Density-matrix bounds for BrCCl as the orbital space grows

The model geometry is Cs, with these bond lengths in Å: C–Cl 1.71; C–Br 1.89. Angle: Br–C–Cl 110°. H(M) is the Coulomb Hamiltonian of 6 electrons in the 3 highest filled orbitals of restricted Hartree–Fock/cc-pVDZ and the first M − 3 of their MP2 natural virtual orbitals, with 26 inner orbitals (20 a′, 6 a″) kept full. This finite model is defined by its integrals in double precision, and its lower bounds say nothing about the continuum.

Orbitals (Cs labels; main atomic weights; outer means beyond the valence shells):
1 (a″): π on Br; Br 4p 80%, Cl 3p 18%
2 (a′): nonbonding; Br 4p 65%, Cl 3p 32%
3 (a′): in-plane π*(C–Cl, C–Br); C 2p 35%, Br 4p 32%, Cl 3p 16%
4 (a″): π*(C–Cl, C–Br); C 2p 60%, Cl 3p 6%, non-valence 28%
5 (a′): σ*(C–Br); C 2p 39%, Br 4p 31%, non-valence 21%
6 (a′), 7 (a″), 8 (a′), 9 (a″): outer Br d
10 (a′): partly outer
11 (a′), 12 (a′): outer

E(M) is its lowest singlet eigenvalue, in millihartree (mEh) from the Hartree–Fock determinant Φ, at −3069.6419 hartree. How tight are the lower bounds at M = 5, 7, 8, 10, 11 and 12, and does a bound for one space hold in the next?

Energy bounds are rounded outwards (lower ones down, upper ones up), and the tabulated MP2, CCSD and CCSD(T) energies towards E. The gaps and percentages that follow come from the printed numbers.

⟨H⟩ is linear in the one- and two-electron density matrices (the moments), so its minimum under conditions that every state obeys is a lower bound, here certified in interval arithmetic. The minimizing moments are called the optimum. With annihilators a, occupations n = a†a and their total N, ⟨B†B⟩ ≥ 0 for any linear combination B of monomials aa (D), a†a† (Q) or a†a (G). For aaa (T1) or a†aa (T2), the three-electron terms cancel in ⟨B†B + BB†⟩ ≥ 0. The moments are spin-invariant, and obey the sum rules ⟨X(N − 6)⟩ = ⟨XS_z⟩ = 0 for X = 1 or a†a.

The MP2 occupations of orbitals 4 to 12 are 0.010, 0.010, 0.0072, 0.0071, 0.0058, 0.0039, 0.0039, 0.0032, 0.0024. Full CI gives the trial states Ψ, which are numerically exact.
M | determinants | totally symmetric singlet functions | distinct moments | E ≤
5 | C(5,3)² = 100 | 28 | 106 | −12.7111
7 | C(7,3)² = 1,225 | 254 | 353 | −30.9837
8 | C(8,3)² = 3,136 | 606 | 583 | −39.7222
10 | C(10,3)² = 14,400 | 2,510 | 1,358 | −47.74
11 | C(11,3)² = 27,225 | 4,595 | 1,969 | −53.67
12 | C(12,3)² = 48,400 | 7,954 | 2,778 | −58.57

Lower bounds, each with its gap over the correlation energy −E(M) and its seconds (– was not run):
M | DQ | DQG | DQG+T1 | DQG+T1+T2
5 | −40.6 (219%, 0.06) | −13.081 (2.9%, 0.1) | −12.8063 (0.75%, 0.2) | −12.7190 (0.062%, 0.5)
7 | −121.4 (292%, 0.2) | −35.36 (14%, 0.3) | −32.449 (4.7%, 0.6) | −31.0406 (0.18%, 3.6)
8 | −187.4 (372%, 0.4) | −44.68 (12%, 0.7) | −42.16 (6.1%, 1.7) | −39.8090 (0.22%, 11)
10 | −221.5 (364%, 2.6) | −54.63 (14%, 3.7) | −52.55 (10%, 9.1) | –
11 | −249.3 (365%, 5.7) | −60.51 (13%, 9.3) | −59.03 (10%, 18) | –
12 | −260 (344%, 12) | −64.43 (10%, 17) | – | –

At M = 5 (moments are uncertified), the DQG optimum violates T1, for example on orbitals 1 [π on Br], 3 [in-plane π*(C–Cl, C–Br)], 4 [π*(C–Cl, C–Br)] and 5 [σ*(C–Br)]. Take B₁ = a₅↓a₄↑a₃↑ and B₂ = a₄↓a₄↑a₁↑ (braces are anticommutators).
rounded mean of | Ψ | DQG
{B₁†, B₁} = n₃↑n₄↑n₅↓ + (1−n₃↑)(1−n₄↑)(1−n₅↓) = 1 − n₃↑ − n₄↑ − n₅↓ + n₃↑n₄↑ + n₃↑n₅↓ + n₄↑n₅↓ | 0.00273 | 0.00248
{B₂†, B₂} = n₁↑n₄↑n₄↓ + (1−n₁↑)(1−n₄↑)(1−n₄↓) | 0.00116 | 0.00093
{B₁†, B₂} = [n₄↑ + (1−n₄↑)]a†₃↑a†₅↓a₄↓a₁↑ = a†₃↑a†₅↓a₄↓a₁↑ | 0.00159 | 0.00208
In the last column the cross term's size exceeds the Cauchy–Schwarz limit √(0.00248×0.00093) = 0.00152. For B = B₁ − B₂, ⟨B†B + BB†⟩ = 0.00248 + 0.00093 − 2×0.00208 = −0.00075, against 0.00071 in Ψ. Alone, this 2×2 block gives E ≥ −13.046, closing 9.5% of the gap.

At M = 5, the DQG optimum violates T2, for example on orbitals 1 [π on Br], 3 [in-plane π*(C–Cl, C–Br)], 4 [π*(C–Cl, C–Br)] and 5 [σ*(C–Br)]. Take B₁ = a†₃↓a₄↑a₃↑ and B₂ = a†₁↓a₅↑a₃↑.
rounded mean of | Ψ | DQG
{B₁†, B₁} = n₃↑(1−n₃↓)n₄↑ + (1−n₃↑)n₃↓(1−n₄↑) = n₃↓ − n₃↑n₃↓ + n₃↑n₄↑ − n₃↓n₄↑ | 0.0027 | 0.0025
{B₂†, B₂} = (1−n₁↓)n₃↑n₅↑ + n₁↓(1−n₃↑)(1−n₅↑) | 0.0012 | 0.0007
{B₁†, B₂} = −[n₃↑ + (1−n₃↑)]a†₁↓a†₄↑a₅↑a₃↓ = −a†₁↓a†₄↑a₅↑a₃↓ | −0.0016 | −0.0021
In the last column the cross term's size exceeds the Cauchy–Schwarz limit √(0.0025×0.0007) = 0.0013. For B = B₁ + B₂, ⟨B†B + BB†⟩ = 0.0025 + 0.0007 − 2×0.0021 = −0.0010, against 0.0007 in Ψ. Alone, this 2×2 block gives E ≥ −13.024, closing 15% of the gap.

At M = 7, the DQG optimum violates T1, for example on orbitals 2 [nonbonding], 3 [in-plane π*(C–Cl, C–Br)], 4 [π*(C–Cl, C–Br)] and 5 [σ*(C–Br)]. Take B₁ = a₅↑a₄↑a₂↑ and B₂ = a₅↑a₄↑a₃↑.
rounded mean of | Ψ | DQG
{B₁†, B₁} = n₂↑n₄↑n₅↑ + (1−n₂↑)(1−n₄↑)(1−n₅↑) = 1 − n₂↑ − n₄↑ − n₅↑ + n₂↑n₄↑ + n₂↑n₅↑ + n₄↑n₅↑ | 0.0041 | 0.0030
{B₂†, B₂} = n₃↑n₄↑n₅↑ + (1−n₃↑)(1−n₄↑)(1−n₅↑) | 0.0014 | 0.0000
{B₁†, B₂} = [n₄↑n₅↑ − (1−n₄↑)(1−n₅↑)]a†₂↑a₃↑ = −(1 − n₄↑ − n₅↑)a†₂↑a₃↑ | −0.0024 | −0.0025
For B = B₁ + B₂, the last column gives ⟨B†B + BB†⟩ = 0.0030 + 0.0000 − 2×0.0025 = −0.0020, against 0.0007 in Ψ. Alone, this 2×2 block gives E ≥ −35.11, closing 5.7% of the gap.

At M = 7, the DQG optimum violates T2, for example on orbitals 1 [π on Br], 3 [in-plane π*(C–Cl, C–Br)] and 5 [σ*(C–Br)]. Take B₁ = a†₃↓a₅↑a₁↓ and B₂ = a†₁↑a₅↑a₃↑.
rounded mean of | Ψ | DQG
{B₁†, B₁} = n₁↓(1−n₃↓)n₅↑ + (1−n₁↓)n₃↓(1−n₅↑) = n₃↓ − n₁↓n₃↓ + n₁↓n₅↑ − n₃↓n₅↑ | 0.0109 | 0.0103
{B₂†, B₂} = (1−n₁↑)n₃↑n₅↑ + n₁↑(1−n₃↑)(1−n₅↑) | 0.0029 | 0.0003
{B₁†, B₂} = [n₅↑ + (1−n₅↑)]a†₁↑a†₁↓a₃↓a₃↑ = a†₁↑a†₁↓a₃↓a₃↑ | 0.0031 | 0.0038
In the last column the cross term's size exceeds the Cauchy–Schwarz limit √(0.0103×0.0003) = 0.0018. For B = B₁ − 2B₂, ⟨B†B + BB†⟩ = 0.0103 + 4×0.0003 − 4×0.0038 = −0.0037, against 0.0101 in Ψ. Alone, this 2×2 block gives E ≥ −35.27, closing 2.1% of the gap.

The best bounds enclose the fall in E at each step. The last two columns name the first trial state that lies below the smaller space's lower bound.
step | at least | at most | undercuts DQG | undercuts DQ
5 → 7 | −12.7190 − (−30.9837) = 18.2647 | −12.7111 − (−31.0406) = 18.3295 | M = 7 | M = 10
7 → 8 | −31.0406 − (−39.7222) = 8.6816 | −30.9837 − (−39.8090) = 8.8253 | M = 8 | none here
8 → 10 | −39.8090 − (−47.74) = 7.931 | −39.7222 − (−52.55) = 12.8278 | M = 10 | none here
10 → 11 | −52.55 − (−53.67) = 1.12 | −47.74 − (−59.03) = 11.29 | M = 12 | none here
11 → 12 | −59.03 − (−58.57) = −0.46, but 0 since the spaces are nested | −53.67 − (−64.43) = 10.76 | none here | none here
So a bound does not carry over: the best one for M = 5, 7, 8 or 10 is provably false in the next space.

Floating-point approximations, and the side of E(M) on which the bounds put them:
M | MP2 | CCSD | CCSD(T)
5 | −9.0 above | −12.619 above | −12.678 above
7 | −24.4 above | −30.828 above | −30.932 above
8 | −32.6 above | −39.47 above | −39.655 above
10 | −39.6 above | −47.31 above | −47.66 above
11 | −44.7 above | −53.16 above | −53.58 above
12 | −48.8 above | −57.95 above | −58.48 above
With all 30 virtual orbitals, MP2 gives −63.9.